Weighted cluster bounds for the attractive Hubbard model on the honeycomb lattice at n = 2/3

Spin-½ electrons move on an infinite two-dimensional lattice with sites A and B in each cell. Each cell's bonds, with the far end's cell offset in brackets, are A–B, B–A(1,0), B–A(0,1). Each site has three bonds.

  H = −Σ_bonds t T_ij + Σ_sites U d_i,

with T_ij = Σ_σ (c†_iσ c_jσ + h.c.), n_i = n_i↑ + n_i↓ and d_i = n_i↑ n_i↓. Here t = 1 and U = −3. There are n = 2/3 electrons per site, or 4/3 per cell, and e is the ground-state energy per site. How well do clusters of 2 to 8 sites, and stars, bound e from below?

Bounds are rounded outwards (lower ones down, upper ones up), and levels are rounded down unless marked “about”. Unless stated otherwise, gaps and percentages come from the printed numbers.

Single bonds. Sharing each site's terms equally among its bonds writes H as a sum of two-site operators h.
  3 per cell: h = −T_12 − (d_1 + d_2). Its covalent and even ionic singlets form [[0, −2], [−2, −1]]. With N = 0 to 4 electrons the lowest levels are 0, −1, −0.5 − 0.5√17 ≥ −2.5616, −2 and −2.
A bond holds N = 4/3 on average, and the cheapest mixture has N = 0 and 2, with weights 1/3 and 2/3, so e ≥ 3/2 × [1/3 × (0) + 2/3 × (−2.5616)] = −2.5616.

Stars. Give each site its own terms, with μ = −1.8, and half of each of its bonds. Its neighbours then enter through a single orbital 2, with hopping ½√(Σt²).
  Σt² = 3 × 1², so h = −√0.75 T_12 − 3 d_1 + 1.8 n_1, with lowest levels 0, 0.9 − 0.2√39 ≥ −0.3490, −0.8906, 1.2 − 0.1√111 ≥ 0.1464 and 0.6 for N = 0 to 4.
So e ≥ [2 × (−0.8906) − 1.8 × 4/3]/2 = −2.0906.

Upper bounds come from trial states. Uncorrelated sites, filled at random so as to minimize just the on-site terms, have energy −1. A BCS state (on-site pair amplitudes up to 0.27) gives e ≤ −1.7131. Separate strips holding 11/12 of the bonds, in matrix-product states of bond dimension 120, give e ≤ −1.6982. A gap is the distance from a lower bound to −1.7131, relative to the energy −1 + 1.7131 = 0.7131 gained over the uncorrelated sites.

Anderson's clusters. Averaging a ground state over the lattice's symmetries keeps its energy and gives equivalent terms equal means. All sites are equivalent. So if a cluster operator h has the same total coefficient, for each type of term, as one cell of H − μ Σ n_i, then 2e − (4/3)μ = ⟨h⟩, which is at least the lowest level λ of h over all sectors of particle number and Sᶻ. Each bound has its own best μ, and a cluster's means refer to a mixture of the lowest states of h with the right density. The table gives the lower bound on e when each total is shared equally, and when the shares are optimized. Sites are named by position, so B10 is site B of cell (1,0).
row | sites | shape | bonds | largest sector | equal weights | optimized | gap | seconds
(a) | A00 B00 A01 | path | 2 | 9 | −2.5769 | −2.4143 | 98% | <0.1
(b) | A00 B00 A01 A10 | star | 3 | 36 | −2.2903 | −2.0895 | 53% | <0.1
(c) | A01 B01 A10 B10 A11 | path | 4 | 100 | −2.2706 | −2.1636 | 63% | 0.1
(d) | A00 B00 A01 B01 A10 | tree | 4 | 100 | −2.2635 | −2.0468 | 47% | 0.2
(e) | B00 A01 B01 A10 B10 A11 | 6-ring | 6 | 400 | −2.0241 | −2.0241 | 44% | 0.2
(f) | A01 B01 A02 B10 A11 B11 | tree | 5 | 400 | −2.2705 | −2.0102 | 42% | 0.3
(g) | A00 B00 A01 B01 A10 B10 A11 | 6-ring, one dangling site | 7 | 1225 | −2.0673 | −1.9768 | 37% | 1
(h) | A01 B01 A02 B02 B10 A11 B11 | tree | 6 | 1225 | −2.2094 | −1.9849 | 38% | 2
(i) | A01 B01 A02 B02 B10 A11 B11 A12 | 6-ring, two dangling sites | 8 | 4900 | −2.0850 | −1.9441 | 32% | 9
(j) | A01 B01 A02 A10 B10 A11 B11 A20 | tree | 7 | 4900 | −2.1993 | −1.9517 | 33% | 4
With equal weights (f), (g), (h), (i) and (j) each lose to some smaller cluster. Optimized, (f) with 6 sites beats every equal-weight row. At equal size, optimized (f) beats (e) despite having fewer bonds.

Number the sites as listed, from 1. Row (a) has bonds 12 23. Its optimized weights, at μ = −2.21, round to
  h = −3(T_12 + T_23)/2 − 1.76(d_1 + d_3)/2 − 4.24 d_2 + 1.12(n_1 + n_3)/2 + 3.3 n_2.
With 0, 1, 2, … electrons the lowest levels are about 0.00, −0.60, −1.882, −1.59, −1.78, 1.33, 2.84. The proved minimum gives e ≥ [−1.8818 − 2.21 × 4/3]/2 ≥ −2.4143.

Row (d) has bonds 12 23 25 34. Its optimized weights, at μ = −2.22, round to
  h = −1.45(T_12 + T_25)/2 − 1.17 T_23 − 0.38 T_34 − 0.32(d_1 + d_5)/2 − 4.09 d_2 − 1.71 d_3 + 0.12 d_4 + 0.2(n_1 + n_5)/2 + 2.79 n_2 + 1.31 n_3 + 0.14 n_4.
The levels are about 0.00, −0.38, −1.135, −1.134, −1.133, −1.099, −1.112, −0.66, −0.26, 1.93, 2.88. The proved minimum gives e ≥ [−1.1347 − 2.22 × 4/3]/2 ≥ −2.0474. A separate certificate, not shown, has less rounded coefficients, and its own minimum over all particle numbers gives −2.0468.

Row (f) has bonds 12 23 25 45 56. Its optimized weights, at μ = −2.19, round to
  h = −1.81(T_12 + T_23 + T_45 + T_56)/4 − 1.19 T_25 − 0.83(d_1 + d_3 + d_4 + d_6)/4 − 5.17(d_2 + d_5)/2 + 0.51(n_1 + n_3 + n_4 + n_6)/4 + 3.87(n_2 + n_5)/2.
The levels are about 0.00, −0.27, −0.90, −0.96, −1.100, −1.03, −1.086, −1.02, −1.061, −0.55, −0.28, 1.82, 2.76. The proved minimum gives e ≥ [−1.1003 − 2.19 × 4/3]/2 ≥ −2.0102.

Row (j) has bonds 12 23 26 45 56 58 67. In its certificate, at μ = −2.24, h is the sum over rows of the coefficient times the average of the operators.
operators | equal share | mean at equal shares (uncertified) | optimized coefficient, rounded
T_ij, total −3:
  T_12, T_23, T_45, T_58 | 4/7 | 1.18 | −1.07
  T_26, T_56 | 2/7 | 0.82 | −1.54
  T_67 | 1/7 | 1.20 | −0.39
d_i, total −6:
  d_1, d_3, d_4, d_8 | 1/2 | 0.08 | −0.37
  d_2, d_5 | 1/4 | 0.36 | −3.21
  d_6 | 1/8 | 0.23 | −2.42
  d_7 | 1/8 | 0.28 | 0
n_i, total 4.48:
  n_1, n_3, n_4, n_8 | 1/2 | 0.38 | 0.26
  n_2, n_5 | 1/4 | 1.11 | 2.28
  n_6 | 1/8 | 0.81 | 1.82
  n_7 | 1/8 | 0.78 | 0.12
The levels are about 0.00, −0.19, −0.67, −0.76, −0.917, −0.907, −0.916, −0.879, −0.896, −0.86, −0.873, −0.61, −0.39, 0.24, 0.51, 2.19, 2.96. The proved minimum gives e ≥ [−0.9171 − 2.24 × 4/3]/2 ≥ −1.9519. A separate certificate with less rounded coefficients gives −1.9517. Equal weights let ⟨n_2⟩ exceed ⟨n_1⟩ by 0.73, and the optimum brings both to about 0.67.

Reweighting (j) gains 0.2476, or 51% of its gap at equal weights. By the unrounded bounds of separate runs, reweighting only n_i gives 44% of that gain, only d_i gives 26% and only T_ij gives 11%. Reweighting all but n_i gives 32%, all but d_i gives 59% and all but T_ij gives 64%.

The gap 0.2386 of (j) splits among the terms of H by the difference of their uncertified means:
term | coefficient per site | mean in the bound | in the best trial state | part of the gap
T_ij | −1.5 | 0.94039 | 0.77048 | 0.255
d_i | −3 | 0.18034 | 0.18581 | −0.016

Result: −1.9441 ≤ e ≤ −1.7131, a gap of 32%. The lower bound comes from row (i), by a separate certificate that is not shown.